Building the Kantorovich potential of three electrons on 7 sites of a simple cubic lattice

A finite lattice model has three electrons, at most one per site. The sites are A (1,0,0), B (2,0,0), C (0,1,0), D (1,1,0), E (1,0,1), F (1,1,1), G (1,2,1). The softened Coulomb pair energy 240/(r + 1) is rounded to w = 120, 99, 88, 80, 74, 70 at squared distances r² = 1, 2, 3, 4, 5, 6. The mean occupations are ρ = A 0.5, B 0.3, C 0.4, D 0.6, E 0.4, F 0.5, G 0.3. A plan is a mixture of configurations (lists of occupied sites) with these means, and V is the least mean repulsion of any plan. No quantum state with these occupations has less.

The pair energies are
    B  C   D   E   F   G
A 120 99 120 120  99  74
B     74  99  99  88  70
C        120  88  99  88
D             99 120  99
E                120  80
F                    120

Given any potential u on the sites, call a configuration's repulsion minus its sum of u its net energy. If c is the lowest of the 35 net energies, averaging gives V ≥ c + Σ u_i ρ_i. Start from u = 0. The lowest configuration is BCG, so V ≥ c = 74 + 70 + 88 = 232.

If every lowest configuration has at most k electrons in a set S, but ρ(S) > k, raising u on S by δ gains δ(ρ(S) − k), until a fuller configuration ties. Each step scans many sets for an S with a large gain. It lists the configurations that are lowest, then one that ties with them soonest and its present net energy.
1. S = ADF has ρ = 1.6 but gets none from BCG. ACG has 1 there, at 261, so δ = 29. Now u = (29, 0, 0, 29, 0, 29, 0), c = 232, V ≥ 278.4.
2. S = DEF has ρ = 1.5 but gets at most 1 from ACG, BCF, BCG. BDF has 2 there, at 307 − 29 − 29 = 249, so δ = 17. Now u = (29, 0, 0, 46, 17, 46, 0), c = 215, V ≥ 286.9.
3. S = ABCDE has ρ = 2.2 but gets 2 from BCF, BDF, DEG. BDE has 3 there, at 297 − 46 − 17 = 234, so δ = 19. Now u = (48, 19, 19, 65, 36, 46, 0), c = 177, V ≥ 290.7.
4. S = ACE has ρ = 1.3 but gets at most 1 from BCF, BDE, BDF, DEG. ACF has 2 there, at 297 − 48 − 19 − 46 = 184, so δ = 7. Now u = (55, 19, 26, 65, 43, 46, 0), c = 170, V ≥ 292.8.
5. S = ABDFG has ρ = 2.2 but gets 2 from ACF, BCF, BDE, DEG. ADF has 3 there, at 339 − 55 − 65 − 46 = 173, so δ = 3. Now u = (58, 22, 26, 68, 43, 49, 3), c = 164, V ≥ 293.4.

The lowest configurations can now be mixed into ρ, and such a plan attains the bound:
probability | configuration | repulsion | sum of u
0.3 | ACF | 99 + 99 + 99 = 297 | 133
0.2 | BDE | 99 + 99 + 99 = 297 | 133
0.2 | DEG | 99 + 99 + 80 = 278 | 114
0.1 | ADF | 120 + 99 + 120 = 339 | 175
0.1 | ADG | 120 + 74 + 99 = 293 | 129
0.1 | BCF | 74 + 88 + 99 = 261 | 97
Hence V = 0.3·297 + 0.2·297 + 0.2·278 + 0.1·339 + 0.1·293 + 0.1·261 = 293.4, which is 100.75 below the mean field, Σ_{i<j} w_ij ρ_i ρ_j = 394.15. Relative to that 100.75, the gap was 61% initially, 15% after step 1, 2.7% after step 3 and 0.60% after step 4.